Quenched free energy of a disordered monomer–dimer gas on a ladder

Dimers cover bonds of an infinite two-leg ladder without sharing sites. A step adds a rung, with weight u for a dimer on it, and x for each dimer from it to the next rung. Steps are independently of type A with u = 1 or B with u = 2, equally likely, and x = 2 throughout. Bound γ = lim ⟨ln Z⟩/N = −βf per step.

Bounds are rounded outwards (lower ones down, upper ones up), and the gaps between them come from the printed numbers.

The state is the number of dimers that reach forward, 0, 1 or 2. From the old state (row) to the new (column), the transfer matrices are A = [2 4 4; 1 2 0; 1 0 0] and B = [3 4 4; 1 2 0; 1 0 0].

By Jensen, averaging Z itself bounds γ from above: (1/2)A + (1/2)B = [5 8 8; 2 4 0; 2 0 0]/2 has the characteristic polynomial 2λ³ − 9λ² − 6λ + 16 and top eigenvalue 4.77744, so γ ≤ 1.5640. Multiplying each type's matrix by some c > 0 only adds ⟨ln c⟩ to γ, but can improve this annealed bound (Morita). Annealing shifts the types' frequencies to 0.469 and 0.531, and c = (8, 7) counters that. It gives [37 60 60; 15 30 0; 15 0 0]/2, with eigenvalue 35.6836, and subtracting (1/2) ln 8 + (1/2) ln 7 leaves γ ≤ 1.5621. Such weights on runs of 2, 3 and 4 steps give 1.5619983, 1.5619982 and 1.5619982. From below, ln Z is convex in the entries' logarithms, so each entry may be replaced by its geometric mean: [2.4495 4 4; 1 2 0; 1 0 0] has eigenvalue 4.7477, and γ ≥ 1.5576.

End the product of matrices with the column e = (4, 1, 1), which doesn't change γ. A step M after the k steps W multiplies Z by a weighted mean of the ratios of WMe's components to We's, whatever came earlier. So the mean logarithms of the least and greatest ratio bound γ.
k = 0: Ae = (16, 6, 4): 4 to 6; Be = (20, 6, 4): 4 to 6. So ln 4 ≤ γ ≤ ln 6, or 1.386 ≤ γ ≤ 1.792.
k = 1: AAe = (72, 28, 16): 4 to 14/3; ABe = (80, 32, 20): 5 to 16/3; BAe = (88, 28, 16): 4 to 14/3; BBe = (100, 32, 20): 5 to 16/3. So (1/2) ln 4 + (1/2) ln 5 ≤ γ ≤ (1/2) ln(14/3) + (1/2) ln(16/3), or 1.497 ≤ γ ≤ 1.608.
k = 2: AAAe = (320, 128, 72): 40/9 to 32/7; AABe = (368, 144, 80): 5 to 36/7; ABAe = (352, 144, 88): 22/5 to 9/2; ABBe = (408, 164, 100): 5 to 41/8; BAAe = (392, 128, 72): 49/11 to 32/7; BABe = (448, 144, 80): 5 to 36/7; BBAe = (440, 144, 88): 22/5 to 9/2; BBBe = (508, 164, 100): 5 to 41/8. So 1.548 ≤ γ ≤ 1.574.
k = 3: AAAAe = (1440, 576, 320): 40/9 to 9/2; AAABe = (1632, 656, 368): 51/10 to 41/8; AABAe = (1632, 640, 352): 22/5 to 40/9; AABBe = (1872, 736, 408): 117/23 to 46/9; ABAAe = (1584, 648, 392): 49/11 to 9/2; ABABe = (1792, 736, 448): 56/11 to 46/9; ABBAe = (1808, 728, 440): 22/5 to 182/41; ABBBe = (2072, 836, 508): 259/51 to 209/41; BAAAe = (1760, 576, 320): 40/9 to 9/2; BAABe = (2000, 656, 368): 250/49 to 41/8; BABAe = (1984, 640, 352): 22/5 to 40/9; BABBe = (2280, 736, 408): 285/56 to 46/9; BBAAe = (1976, 648, 392): 49/11 to 9/2; BBABe = (2240, 736, 448): 56/11 to 46/9; BBBAe = (2248, 728, 440): 22/5 to 182/41; BBBBe = (2580, 836, 508): 645/127 to 209/41. So 1.5572 ≤ γ ≤ 1.5645.

Gaps are relative to the plain annealed bound's excess over the last row's midpoint, 0.0020.
k | sequences | γ ≥ | γ ≤ | gap | time
3 | 16 | 1.5572 | 1.5645 | 365% | <0.01 s
4 | 32 | 1.5609 | 1.5628 | 95% | <0.01 s
5 | 64 | 1.56162 | 1.56216 | 27% | <0.01 s
6 | 128 | 1.56191 | 1.56206 | 7.5% | <0.01 s
7 | 256 | 1.561968 | 1.562012 | 2.2% | <0.01 s
8 | 512 | 1.561991 | 1.562004 | 0.65% | <0.01 s
10 | 2,048 | 1.5619975 | 1.5619987 | 0.060% | 0.01 s
12 | 8,192 | 1.56199810 | 1.56199821 | 0.0055% | 0.06 s

The periodic chain AB = [14 16 8; 5 8 4; 3 4 4] grows at 1.5586 per step, below γ. Long pure stretches, with eigenvalues 4.4940 and 5.0839, give 1.5644, above γ.